Energy bounds for the spin-½ Heisenberg chain with bonds from the substitution A → AAB, B → AA

An infinite chain has spins Sₙ of length ½ (ħ = 1). A bond of type A adds Sₙ·Sₙ₊₁ to H, and one of type B adds 0.25 Sₙ·Sₙ₊₁. The letters are those of the infinite word that A → AAB, B → AA generates. Bound the ground-state energy per site, e.

Bounds are rounded outwards (lower ones down, upper ones up). Gaps come from the printed bounds.

The word begins AABAABAAAABAABAAAABAABAA. The letter counts transform by [[2, 2], [1, 0]], with leading eigenvalue 1 + √3, so A and B have frequencies −1 + √3 and 2 − √3. Counting longer words in the substituted ones gives theirs likewise. Share each term equally among the windows of three spins that hold it. H is the sum of the windows' operators, so e is at least the mean of their lowest levels.

bonds | frequency | operator | lowest level
AA | −3 + 2√3 | 0.5 S₁·S₂ + 0.5 S₂·S₃ | −0.5
AB | 2 − √3 | 0.5 S₁·S₂ + 0.125 S₂·S₃ | −(5 + 2√13)/32 ≈ −0.3816
BA | 2 − √3 | 0.125 S₁·S₂ + 0.5 S₂·S₃ | −(5 + 2√13)/32 ≈ −0.3816

So e ≥ −0.4366.

On four spins equal shares give −0.4430. Shares may depend on the word, if they still add up along the chain. These optimized and rounded ones do better:

bonds | frequency | operator | lowest level
AAA | −5 + 3√3 | 0.3 S₁·S₂ + 0.4 S₂·S₃ + 0.3 S₃·S₄ | −(5 + 2√7)/20 ≈ −0.5146
AAB | 2 − √3 | 0.3 S₁·S₂ + 0.6 S₂·S₃ + 0.05 S₃·S₄ | −(19 + 2√109)/80 ≈ −0.4985
ABA | 2 − √3 | 0.1 S₁·S₂ + 0.15 S₂·S₃ + 0.1 S₃·S₄ | −(7 + 2√13)/80 ≈ −0.1776
BAA | 2 − √3 | 0.05 S₁·S₂ + 0.6 S₂·S₃ + 0.3 S₃·S₄ | −(19 + 2√109)/80 ≈ −0.4985

So e ≥ −0.4157.

On five spins equal shares give −0.4133. These optimized and rounded ones do better:

bonds | frequency | operator | lowest level
AAAA | (−5 + 3√3)/2 | 0.2 S₁·S₂ + 0.3 S₂·S₃ + 0.3 S₃·S₄ + 0.2 S₄·S₅ | −0.4692
AAAB | (−5 + 3√3)/2 | 0.2 S₁·S₂ + 0.5 S₂·S₃ + 0.8 S₃·S₄ + 0.15 S₄·S₅ | −0.8184
AABA | 2 − √3 | 0 | 0
ABAA | 2 − √3 | 0 | 0
BAAA | (−5 + 3√3)/2 | 0.1 S₁·S₂ + 0.8 S₂·S₃ + 0.5 S₃·S₄ + 0.2 S₄·S₅ | −0.8124
BAAB | (9 − 5√3)/2 | 0.1 S₁·S₂ + S₂·S₃ + S₃·S₄ + 0.15 S₄·S₅ | −1.0905

So e ≥ −0.3913.

From above, cut the chain into blocks in symmetrized ground states, so that cut bonds average to zero. For example, open blocks have ground energies −0.750 for A, −0.188 for B, −1.616 for AAA, −1.135 for AAB and −1.506 for ABA. Optimized cuts give e ≤ −0.299 for blocks of up to 2 spins, −0.341 for 4, −0.362 for 6, −0.3700 for 8, −0.3700 for 10, −0.3700 for 12 and −0.3707 for 14. With up to six, the main blocks are AAAA (49% of the spins), AA (29%) and AABAA (22%). After 7 substitutions A and B become blocks of 1224 and 896 spins that tile the chain with the frequencies of A and B. On them, matrix-product states of bond dimension 16 have energies of at most −456.12 and −333.77, so the mean energy over the mean length gives e ≤ −0.3726.

In the optimized lower bounds below, each window may pass to the next any operator on their common spins, which can beat the shares printed above. A gap is the distance to −0.3726, as a fraction of |e| ≈ 0.3726.

spins | words | equal shares | gap | optimized | gap | time
3 | 3 | −0.4366 | 17% | −0.4366 | 17% | 0.08 s
4 | 4 | −0.4430 | 19% | −0.415 | 11% | 0.1 s
5 | 6 | −0.4133 | 11% | −0.391 | 4.9% | 0.3 s
6 | 7 | −0.415 | 11% | −0.3815 | 2.4% | 0.5 s
7 | 8 | −0.402 | 7.9% | −0.3780 | 1.4% | 0.8 s
8 | 9 | −0.402 | 7.9% | −0.3778 | 1.4% | 3 s

Hence −0.3778 ≤ e ≤ −0.3726. The lower bound comes from the optimized windows of eight spins in this table, by a separate certificate that is not printed.